Onsager's lower bound for Rn³³⁺

Rn³³⁺ (iodine-like radon) has 53 electrons and a fixed nucleus, with H = Σᵢ(−½∇ᵢ² − 86/rᵢ) + W (continuum, nonrelativistic, atomic units), where W sums 1/rᵢⱼ over 1378 pairs. Bound its lowest energy E by replacing W with a one-electron potential.

Bounds are rounded outwards (lower ones down, upper ones up). Gaps and percentages come from the printed numbers.

The Hartree–Fock determinant [Kr] 4d¹⁰ 4f⁷ ⁸S° gives E ≤ −21309. Its repulsion, 5693, is a spherical Hartree energy of 6037 less X = 344 for exchange and self-interaction. Dropping W leaves hydrogenic shells with 2, 8, 18 and 25 electrons, so E ≥ −86²(2/2 + 8/8 + 18/18 + 25/32) ≥ −27967.

Smear each electron into a unit cloud ∝ exp(−|x − xᵢ|²/s²). By Newton's theorem two clouds repel by at most 1/rᵢⱼ, and the 53 clouds minus any screening charge σ have positive Coulomb energy, a square that we drop. If σ is a sum of Gaussians with charges q and radii a,

W ≥ Σᵢu(rᵢ) − D,  u(r) = Σq erf(r/√(a² + s²))/r − 1/(√(2π)s),  D = ΣΣqq′/√(π(a² + a′²)).

The electrons are now independent, so E is at least the sum of the 53 lowest levels of −½∇² − 86/r + u, less D. One Gaussian, with q = 46.1, a = 0.16 and s = 0.046, makes u = 46.1 erf(r/√0.027716)/r − 1/(0.046√(2π)) and D = 46.1²/(0.16√(2π)) ≤ 5298.98. Sturm counts bound the levels from below, per electron: 1s² −3395.73, 2s² −640.49, 2p⁶ −635.10, 3s² −187.26, 3p⁶ −179.75, 3d¹⁰ −162.84, 4s² −86.87, 4p⁶ −83.01, 4d¹⁰ −74.83, 4f⁷ −61.56, so E ≥ −16815.48 − 5298.98 ≥ −22115.

Mean radii run from 0.018 to 0.38, so let each electron take, at each r, the allowed s that makes u largest. Each row refits the parameters (the first four rows start from the later ones), and its gap is measured from −21309.

Gaussians in σ | total charge | allowed widths | E ≥ | gap | gap/X | seconds
1 | 46.1 | 0.046 | −22115 | 806 | 2.34 | 0.8
3 | 52.9 | 0.039 | −21893 | 584 | 1.70 | 1
4 | 52.7 | 0.024, 0.07 | −21721 | 412 | 1.20 | 1
4 | 53.04 | 0.02, 0.043, 0.098 | −21675 | 366 | 1.06 | 1
1 | 43.6 | all | −21962 | 653 | 1.90 | 0.6
2 | 51.6 | all | −21662 | 353 | 1.03 | 0.9
3 | 52.9 | all | −21636 | 327 | 0.951 | 2
4 | 52.8 | all | −21634 | 325 | 0.945 | 4

Of the first row's gap, more Gaussians alone remove 28%, free widths alone 19%, and both 60%.

With the single width 0.039, (q, a) = (5.6, 0.049), (15.6, 0.11), (31.7, 0.3) gives D ≤ 5698.13 and, per electron, the lower bounds 1s² −3343.16, 2s² −615.22, 2p⁶ −603.34, 3s² −185.04, 3p⁶ −176.79, 3d¹⁰ −158.34, 4s² −77.91, 4p⁶ −73.96, 4d¹⁰ −65.91, 4f⁷ −54.92, so E ≥ −16194.14 − 5698.13 ≥ −21893.

The last row's (q, a) = (1.7, 0.017), (5.8, 0.048), (15.5, 0.12), (29.8, 0.31) gives D ≤ 5911.41 (the unrounded sum of self-energies near 67.8, 280, 799, 1143 and cross terms near 218, 245, 184, 785, 622, 1568). At a few radii, with one term for each Gaussian and the smeared electron's self-energy last, adding the terms as rounded:

r | best s | u(r) | screened charge 86 − ru
0.01 | 0.012 | 86 + 130 + 145 + 108 − 33 = 436 | 81.6
0.02 | 0.014 | 68 + 124 + 143 + 108 − 28 = 415 | 77.7
0.05 | 0.023 | 33.5 + 94.7 + 135.5 + 107.2 − 17.3 = 353.6 | 68.3
0.1 | 0.037 | 17.0 + 56.9 + 114.7 + 104.1 − 10.8 = 281.9 | 57.8
0.2 | 0.064 | 8.5 + 29.0 + 74.6 + 93.6 − 6.2 = 199.5 | 46.1
0.5 | 0.16 | 3.40 + 11.60 + 30.99 + 57.06 − 2.49 = 100.56 | 35.7
1 | 0.40 | 1.70 + 5.80 + 15.49 + 29.65 − 1.00 = 51.64 | 34.4

Its lowest levels, beside those of the bare nucleus:

subshell | electrons | −86²/2n² | level ≥ | running sum
1s | 2 | −3698 | −3278.16 | −6556.32
2s | 2 | −925 | −600.49 | −7757.30
2p | 6 | −925 | −582.66 | −11253.26
3s | 2 | −411 | −180.83 | −11614.92
3p | 6 | −411 | −172.02 | −12647.04
3d | 10 | −411 | −155.22 | −14199.24
4s | 2 | −231 | −72.68 | −14344.60
4p | 6 | −231 | −68.62 | −14756.32
4d | 10 | −231 | −61.01 | −15366.42
4f | 7 | −231 | −50.82 | −15722.16

So E ≥ −15722.16 − 5911.41 ≥ −21634, and the gap of 325 is 1.5% of the upper bound's size and 5.7% of the repulsion. Deleting each Gaussian in turn, without refitting, costs 63, 330, 973 and 1230.

Evaluating each step in the determinant splits the gap (uncertified):

source | first row | last row
smearing | 351 | 142
square: clouds about their mean | 237 | 180
square: that mean minus σ | 188 | 1
the rest: orbital relaxation, mesh and rounding | 30 | 2

The hole energy, u minus the potential of σ, stands in for exchange. Per electron:

orbital | ⟨r⟩ | s there | exchange | hole energy | ratio
1s | 0.018 | 0.014 | −30.2 | −46.1 | 1.5
2s | 0.074 | 0.030 | −12.6 | −21.8 | 1.7
2p | 0.062 | 0.027 | −12.5 | −24.2 | 1.9
3s | 0.18 | 0.058 | −6.30 | −11.5 | 1.8
3p | 0.17 | 0.056 | −6.17 | −12.1 | 2.0
3d | 0.15 | 0.050 | −6.03 | −12.8 | 2.1
4s | 0.38 | 0.11 | −3.30 | −6.08 | 1.8
4p | 0.38 | 0.11 | −3.13 | −6.18 | 2.0
4d | 0.37 | 0.11 | −2.83 | −6.21 | 2.2
4f | 0.35 | 0.11 | −2.83 | −6.19 | 2.2

Summed over the determinant's electrons, hole energies overshoot exchange by 32, 89, 114 and 81 in shells n = 1, 2, 3 and 4. The gap is 6.6 times the 4f orbital's binding energy, 49.3, far too coarse for ionization energies.